Bound states of a network with eight attractive vertices and three leads

The wires are AB, AC, AD, BM, CD, CE, DF, EH, FG, GI, GJ, HK, KL, KM, KN of length 1. Half-infinite leads start at E, J and M. A continuous ψ has the energy ∫ψ′² + Σαψ(vertex)², with α = −2 at B, E, F, H, I, J, M and N; α = 0 at A, C, D, G, K and L. Count the levels λ = −κ² below the continuum, and bound them.

Bounds on λ and κ are rounded outwards (lower ones down, upper ones up), and for the supersolution κ coth κℓ is rounded down and κ/sinh κℓ up. Percentages and factors come from the printed bounds, and are rounded up.

For given vertex values, named after the vertices, the least energy is approached with ψ linear on the wires and nearly constant on the leads:

3A² + 3C² + 3D² + 3G² − I² − J² + 4K² + L² − N² − 2AB − 2AC − 2AD − 2BM − 2CD − 2CE − 2DF − 2EH − 2FG − 2GI − 2GJ − 2HK − 2KL − 2KM − 2KN
= −(I + G)² − (J + G)² + 5(G − F/5)² − (1/5)(F + 5D)² + (L − K)² − (N + K)² + 8(D − A/8 − C/8)² + (23/8)(A − 8B/23 − 9C/23)² − (8/23)(B + 9C/8 + 23M/8)² + (23/8)(C − 8E/23 + 9M/23)² − (8/23)(E + 23H/8 − 9M/8)² + (23/8)(H − 8K/23 − 9M/23)² + (84/23)(K − 8M/21)² + (40/21)M².

With six negative squares, there are exactly six negative levels.

Cutting every wire at its midpoint lowers all levels, and forcing ψ = 0 at a vertex's neighbours raises the lowest. Either way, each attractive vertex is left at the centre of a star, whose κ solves one equation.

vertex | cut star | pinned star
B, F, H | κ[2 tanh(κ/2)] = 2, κ ≤ 1.544 | unbound: Σ1/ℓ = 2 ≥ 2
E, M | κ[1 + 2 tanh(κ/2)] = 2, κ ≤ 1.028 | unbound: Σ1/ℓ = 2 ≥ 2
I, N | κ[tanh(κ/2)] = 2, κ ≤ 2.4 | κ[coth(κ)] = 2, κ ≥ 1.91
J | κ[1 + tanh(κ/2)] = 2, κ ≤ 1.279 | κ[1 + coth(κ)] = 2, κ ≥ 0.796

So −5.76 ≤ λ₁ ≤ −3.64.

For given vertex values, the least energy plus κ²∫ψ² is a quadratic form. Its matrix Q has the diagonal α + κ×(leads) + Σκ coth κℓ and the off-diagonals −κ/sinh κℓ. At κ = 1.98, (κ coth κℓ, κ/sinh κℓ) is (2.056, 0.558) for ℓ = 1. Rounded down and applied to (1, 1, 1, 1, 1, 1, 2, 1, 20, 1, 1, 1, 1, 10), Q gives

A: 6.168×1 − 0.558×(1 + 1 + 1) = 4.494
B: 2.112×1 − 0.558×(1 + 1) = 0.996
C: 6.168×1 − 0.558×(1 + 1 + 1) = 4.494
D: 6.168×1 − 0.558×(1 + 1 + 1) = 4.494
E: 4.092×1 − 0.558×(1 + 1) = 2.976
F: 2.112×1 − 0.558×(1 + 2) = 0.438
G: 6.168×2 − 0.558×(1 + 20 + 1) = 0.06
H: 2.112×1 − 0.558×(1 + 1) = 0.996
I: 0.056×20 − 0.558×2 = 0.004
J: 2.036×1 − 0.558×2 = 0.92
K: 8.224×1 − 0.558×(1 + 1 + 1 + 10) = 0.97
L: 2.056×1 − 0.558×1 = 1.498
M: 4.092×1 − 0.558×(1 + 1) = 2.976
N: 0.056×10 − 0.558×1 = 0.002

Such a positive vector with no negative row (a supersolution) makes Q positive semidefinite, so λ₁ ≥ −3.9204. In general Q has one negative pivot for each level below −κ². Take the pivots from A to N.

At κ = 1.976 they are 6.16, 2.06, 6.11, 6.05, 4.03, 2.06, 6.01, 2.03, 0.0015, 0.184, 8.06, 2.01, 3.89, 0.014, and at 1.975 the negative one is J's −3.0, so −3.9046 ≤ λ₁ ≤ −3.9006.
At κ = 1.962 they are 6.12, 2.03, 6.07, 6.01, 3.99, 2.03, 5.97, 2.00, −0.012, 2.19, 8.01, 2.00, 3.85, 0.00035, and at 1.961 the negative ones are I's −0.013 and N's −0.00059, so −3.8495 ≤ λ₂ ≤ −3.8455.
At κ = 1.059 they are 4.05, 0.525, 3.82, 3.52, 1.56, 0.497, 2.64, 0.247, −0.916, 0.219, 2.57, 1.08, −0.171, 0.0098, and at 1.058 the negative ones are I's −0.92, M's −0.19 and N's −0.064, so −1.1215 ≤ λ₃ ≤ −1.1193.
At κ = 0.972 they are 3.89, 0.404, 3.61, 3.25, 1.34, 0.363, 1.86, 0.031, −1.18, −0.015, 28.5, 1.27, −0.082, 0.027, and at 0.971 the negative ones are I's −1.2, J's −0.021, M's −0.11 and N's −0.18, so −0.9448 ≤ λ₄ ≤ −0.9428.
At κ = 0.96 they are 3.87, 0.388, 3.58, 3.22, 1.31, 0.345, 1.72, −0.0028, 0.196, −3.03, −4.51, 1.45, 0.015, −0.841, and at 0.959 the negative ones are H's −0.0057, I's −0.47, K's −6.2, M's −0.052 and N's −0.59, so −0.9216 ≤ λ₅ ≤ −0.9196.
At κ = 0.733 they are 3.52, 0.108, 2.75, 1.73, 0.593, −0.288, 6.43, −0.669, −0.893, −0.155, 6.48, 1.04, −0.0043, 31.0, and at 0.732 the negative ones are F's −0.30, H's −0.67, I's −0.90, J's −0.16, M's −0.14 and N's −0.027, so −0.5373 ≤ λ₆ ≤ −0.5358.

Against those upper bounds, κ² of the deepest cut stars overstates the binding energies by at most 48%, 50%, a factor of 2.2, a factor of 2.6, a factor of 2.6 and a factor of 3.1, and the supersolution, with κ set just above the numerical ground state's, overstates the first by at most 0.51%.

With R the inverse of the zero-energy form's matrix, changing one α by −1/Rᵥᵥ makes that form singular, and a level passes through zero.

vertex | α | Rᵥᵥ | the count becomes
A | 0 | 21/40 | 7 for α < −40/21 ≈ −1.90
B | −2 | 7/20 | 7 for α < −34/7 ≈ −4.86
C | 0 | 21/40 | 7 for α < −40/21 ≈ −1.90
D | 0 | 3/20 | 7 for α < −20/3
E | −2 | 7/20 | 7 for α < −34/7 ≈ −4.86
F | −2 | −5/4 | 5 for α ≥ −6/5
G | 0 | 3/20 | 7 for α < −20/3
H | −2 | 21/40 | 7 for α < −82/21 ≈ −3.90
I | −2 | −17/20 | 5 for α ≥ −14/17 ≈ −0.824
J | −2 | −17/20 | 5 for α ≥ −14/17 ≈ −0.824
K | 0 | 7/20 | 7 for α < −20/7 ≈ −2.86
L | 0 | 27/20 | 7 for α < −20/27 ≈ −0.741
M | −2 | 21/40 | 7 for α < −82/21 ≈ −3.90
N | −2 | −13/20 | 5 for α ≥ −6/13 ≈ −0.462